Three spins coupled to two boson modes

X and Z are Pauli matrices, a string is a product of them, and a₁ and a₂ annihilate bosons. Enclose the lowest eigenvalue E₀ of
  (a) H = −2X₁ − 4X₂ − 4X₃ + 4a₁†a₁ + (a₁ + a₁†)(Z₁ + Z₂) + a₂†a₂ + (a₂ + a₂†)(2Z₁ − Z₃)
  (b) H = −4X₁ − X₂ − 4X₃ + a₁†a₁ + (a₁ + a₁†)(2Z₁ + Z₂) + a₂†a₂ + (a₂ + a₂†)(Z₁ + Z₃)
  (c) H = −X₁ − X₂ − 2X₃ + a₁†a₁ + (a₁ + a₁†)(2Z₁ + Z₂) + 2a₂†a₂ + (a₂ + a₂†)(Z₁ + Z₃)
  (d) H = −4X₁ − 4X₂ − 2X₃ + 4a₁†a₁ + (a₁ + a₁†)(Z₁ + 2Z₂) + a₂†a₂ + (a₂ + a₂†)(−Z₁ + 2Z₃)

Bounds are rounded outwards (lower ones down, upper ones up). Percentages come from the rounded numbers as printed.

(a) A mode of frequency ω that couples to a spin operator Q has ωa†a + (a + a†)Q = ω(a + Q/ω)†(a + Q/ω) − Q²/ω. The first term is nonnegative, and is dropped. Here Q²/ω is
  (Z₁ + Z₂)²/4 = 1/2 + (1/2)Z₁Z₂, for a₁
  (2Z₁ − Z₃)²/1 = 5 − 4Z₁Z₃, for a₂
so H ≥ −11/2 + K, with K = −2X₁ − 4X₂ − 4X₃ − (1/2)Z₁Z₂ + 4Z₁Z₃. On any set of mutually anticommuting strings P, Σ⟨P⟩² ≤ 1, because the operator Σ⟨P⟩P has the mean Σ⟨P⟩² and squares to that same number. These inequalities can be added with weights. The weighted sets
  5 × {X₂, Z₁Z₂}
  3 × {X₁, Z₁Z₃}
  6 × {X₃, Z₁Z₃}
add up to 3⟨X₁⟩² + 5⟨X₂⟩² + 6⟨X₃⟩² + 5⟨Z₁Z₂⟩² + 9⟨Z₁Z₃⟩² ≤ 14. By Cauchy–Schwarz, with each squared coupling divided by its coefficient in that sum,
  ⟨K⟩² ≤ 14·(4/3 + 16/5 + 16/6 + (1/4)/5 + 16/9) = 2275/18,
so E₀ ≥ −16.7423.

For an upper bound, give the spins (⟨Z⟩, ⟨X⟩) = (0.96, 0.28), (0, 1), (−0.8, 0.6), so that ⟨Q⟩ is 0.96 for a₁ and 2.72 for a₂. A coherent state with a = −⟨Q⟩/ω adds −⟨Q⟩²/ω, and ⟨H⟩ = −2·0.28 − 4 − 4·0.6 − 0.25·0.9216 − 7.3984 = −14.5888.

Hence −16.7423 ≤ E₀ ≤ −14.5888, a gap of 15% of the trial energy's depth below the mean over all spin states with no bosons (at 0).

(b) Here Q²/ω is
  (2Z₁ + Z₂)²/1 = 5 + 4Z₁Z₂, for a₁
  (Z₁ + Z₃)²/1 = 2 + 2Z₁Z₃, for a₂
so H ≥ −7 + K, with K = −4X₁ − X₂ − 4X₃ − 4Z₁Z₂ − 2Z₁Z₃. The weighted sets
  8 × {X₁, Z₁Z₂}
  2 × {X₂, Z₁Z₂}
  7 × {X₃, Z₁Z₃}
add up to 8⟨X₁⟩² + 2⟨X₂⟩² + 7⟨X₃⟩² + 10⟨Z₁Z₂⟩² + 7⟨Z₁Z₃⟩² ≤ 17. By Cauchy–Schwarz,
  ⟨K⟩² ≤ 17·(16/8 + 1/2 + 16/7 + 16/10 + 4/7) = 8279/70,
so E₀ ≥ −17.8753.

For an upper bound, give the spins (⟨Z⟩, ⟨X⟩) = (0.96, 0.28), (0.96, 0.28), (0.6, 0.8), so that ⟨Q⟩ is 2.88 for a₁ and 1.56 for a₂. Then ⟨H⟩ = −4·0.28 − 0.28 − 4·0.8 − 8.2944 − 2.4336 = −15.328.

Hence −17.8753 ≤ E₀ ≤ −15.328, a gap of 17% of the trial energy's depth below the mean over all spin states with no bosons (at 0).

(c) Here Q²/ω is
  (2Z₁ + Z₂)²/1 = 5 + 4Z₁Z₂, for a₁
  (Z₁ + Z₃)²/2 = 1 + Z₁Z₃, for a₂
so H ≥ −6 + K, with K = −X₁ − X₂ − 2X₃ − 4Z₁Z₂ − Z₁Z₃. The weighted sets
  1 × {X₁, Z₁Z₂}
  1 × {X₂, Z₁Z₂}
  1 × {X₃, Z₁Z₃}
add up to ⟨X₁⟩² + ⟨X₂⟩² + ⟨X₃⟩² + 2⟨Z₁Z₂⟩² + ⟨Z₁Z₃⟩² ≤ 3. By Cauchy–Schwarz,
  ⟨K⟩² ≤ 3·(1 + 1 + 4 + 16/2 + 1) = 45,
so E₀ ≥ −6 − 3√5 ≥ −12.7083.

For an upper bound, give the spins (⟨Z⟩, ⟨X⟩) = (−1, 0), (−0.96, 0.28), (−0.6, 0.8), so that ⟨Q⟩ is −2.96 for a₁ and −1.6 for a₂. Then ⟨H⟩ = −0.28 − 2·0.8 − 8.7616 − 0.5·2.56 = −11.9216.

Hence −12.7083 ≤ E₀ ≤ −11.9216, a gap of 6.6% of the trial energy's depth below the mean over all spin states with no bosons (at 0).

(d) Here Q²/ω is
  (Z₁ + 2Z₂)²/4 = 5/4 + Z₁Z₂, for a₁
  (−Z₁ + 2Z₃)²/1 = 5 − 4Z₁Z₃, for a₂
so H ≥ −25/4 + K, with K = −4X₁ − 4X₂ − 2X₃ − Z₁Z₂ + 4Z₁Z₃. The weighted sets
  5 × {X₂, Z₁Z₂}
  6 × {X₁, Z₁Z₃}
  3 × {X₃, Z₁Z₃}
add up to 6⟨X₁⟩² + 5⟨X₂⟩² + 3⟨X₃⟩² + 5⟨Z₁Z₂⟩² + 9⟨Z₁Z₃⟩² ≤ 14. By Cauchy–Schwarz,
  ⟨K⟩² ≤ 14·(16/6 + 16/5 + 4/3 + 1/5 + 16/9) = 5782/45,
so E₀ ≥ −17.5853.

For an upper bound, give the spins (⟨Z⟩, ⟨X⟩) = (−0.8, 0.6), (−0.28, 0.96), (0.96, 0.28), so that ⟨Q⟩ is −1.36 for a₁ and 2.72 for a₂. Then ⟨H⟩ = −4·0.6 − 4·0.96 − 2·0.28 − 0.25·1.8496 − 7.3984 = −14.6608.

Hence −17.5853 ≤ E₀ ≤ −14.6608, a gap of 20% of the trial energy's depth below the mean over all spin states with no bosons (at 0).